The one-dimensional soft-Coulomb model of H₄

Four electrons on a continuous line repel by w(r) = 1/√(r² + 1), in atomic units. Fixed nuclei of charges 1, 1, 1 and 1 at x = −3.75, −0.75, 1.25 and 3.75 attract each with v(x) = −1/√((x + 3.75)² + 1) − 1/√((x + 0.75)² + 1) − 1/√((x − 1.25)² + 1) − 1/√((x − 3.75)² + 1). E is the lowest singlet, and E′ the lowest triplet. Nuclear repulsion is not included.

Bounds, including those on v, orbital energies and Onsager's cost, are rounded outwards (lower ones down, upper ones up). Gaps and the percentage recovered come from the printed numbers.

Cutting the line at ±14 with Neumann conditions can only lower E, and v ≥ −0.300 outside. With one, two, three or four electrons out there, their repulsion dropped and the rest bounded as below, the energy is at least −4.004 − 0.300 = −4.304, −3.132 − 2 × 0.300 = −3.732, −1.831 − 3 × 0.300 = −2.731 or −4 × 0.300 = −1.200. So a lower bound for |x| < 14 holds on the whole line, up to −4.304.

At the nuclei, v(−3.75) = −1 − 1/√10 − 1/√26 − 1/√57.25 = −1.645, v(−0.75) = −1/√10 − 1 − 1/√5 − 1/√21.25 = −1.980, v(1.25) = −1/√26 − 1/√5 − 1 − 1/√7.25 = −2.015 and v(3.75) = −1/√57.25 − 1/√21.25 − 1/√7.25 − 1 = −1.720. Inside the cuts, orbitals 1 to 5 have energies of at least −1.831, −1.549, −1.347, −1.128, −0.822. Dropping w gives E ≥ −2 × 1.831 − 2 × 1.549 = −6.760.

Onsager: w is positive definite, so the four electrons with countercharges 0.9, 0.9, 0.8 and 0.9 at −3.75, −0.75, 1.25 and 3.75 have energy ≥ 0, self-terms included. In place of their repulsion, v becomes −0.1/√((x + 3.75)² + 1) − 0.1/√((x + 0.75)² + 1) − 0.2/√((x − 1.25)² + 1) − 0.1/√((x − 3.75)² + 1), at a cost of ½(4 + 0.9² + 0.9² + 0.8² + 0.9²)w(0) + 0.72w(2) + 0.72w(2.5) + 0.81w(3) + 0.81w(4.5) + 0.72w(5) + 0.81w(7.5) ≤ 4.805. The new levels inside the cuts give E ≥ −2 × 0.213 − 2 × 0.112 − 4.805 = −5.455, recovering 57% of w's effect (about 2.27).

A preliminary trial state gives E ≤ −4.48. Bazley's inequality w ≥ P[P(w + c)⁻¹P]⁻¹P − c holds for any projection P and shift c > 0. If P keeps the orbital products with energy under the cutoff −4.48 + 6c, all others stay at or above −4.48, and a finite matrix gives the bound. Projected singly, the pairs in the orbitals (1,1,2,2), even or odd under exchange, would trade means for harmonic means:
pair | number | ⟨w⟩ | 1/⟨1/(w + 0.05)⟩ − 0.05
(1,1) even | 1 | 0.635 | 0.537
(1,2) odd | 3 | 0.470 − 0.119 ≈ 0.351 | 0.306
(1,2) even | 1 | 0.470 + 0.119 ≈ 0.589 | 0.481
(2,2) even | 1 | 0.463 | 0.327
First order is about −6.760 + 0.635 + 3 × 0.351 + 0.589 + 0.463 ≈ −4.020. The cutoff −4.18 keeps 303 singlets and gives −4.494. The best trial state's main configurations in the first eight orbitals have these uncertified weights.
orbitals | energy | in that matrix's lowest state | in the best trial state
(1,1,2,2) | −2 × 1.831 − 2 × 1.549 = −6.760 | 0.3562 | 0.3514
(1,1,2,4) | −2 × 1.831 − 1.549 − 1.128 = −6.339 | 0.2432 | 0.2415
(1,2,2,3) | −1.831 − 2 × 1.549 − 1.347 = −6.276 | 0.1030 | 0.1050
(1,1,3,3) | −2 × 1.831 − 2 × 1.347 = −6.356 | 0.1013 | 0.0998
(1,1,2,3) | −2 × 1.831 − 1.549 − 1.347 = −6.558 | 0.0596 | 0.0592
(1,1,3,5) | −2 × 1.831 − 1.347 − 0.822 = −5.831 | 0.0255 | 0.0258
(1,1,4,4) | −2 × 1.831 − 2 × 1.128 = −5.918 | 0.0216 | 0.0216
all others | – | 0.0896 | 0.0957

Rayleigh–Ritz with walls at ±14 gives upper bounds, and gaps are relative to w's effect, 2.27.
c | cutoff | Neumann states | lower | upper | gap | time
0.05 | −4.18 | 303 | −4.4938 | −4.4859 | 0.35% | 0.35 s
0.2 | −3.28 | 977 | −4.4900 | −4.4874 | 0.11% | 1.3 s
So −4.4900 ≤ E ≤ −4.4874. The trial state has ⟨Σw⟩ ≈ 1.92 and largest natural occupations 1.929, 1.638, 0.359, 0.061, with 1.04, 0.97, 0.96 and 1.03 electrons nearest to x = −3.75, −0.75, 1.25 and 3.75.

The same method encloses the other state.
state | bound without w (inside the cuts) | main orbitals and weight | lower | upper | minus E
lowest triplet | −6.558 | (1,1,2,3), 57% | −4.4495 | −4.4465 | [0.0379, 0.0435]

Moving the four nuclei gives:
spacings | nuclear repulsion | that plus E | E′ − E
2, 1, 1.5 | 2.6136 | [−2.7634, −2.7583] | [0.1360, 0.1484]
2.5, 1.5, 2 | 2.0550 | [−2.8291, −2.8241] | [0.0741, 0.0871]
3, 2, 2.5 | 1.68004 | [−2.8100, −2.8073] | [0.0379, 0.0435]
3.5, 2.5, 3 | 1.4161 | [−2.7705, −2.7669] | [0.0137, 0.0238]
4.5, 3.5, 4 | 1.0734 | [−2.7046, −2.7025] | [0.0015, 0.0060]
So along this path the total has a local minimum between (2, 1, 1.5) and (3, 2, 2.5).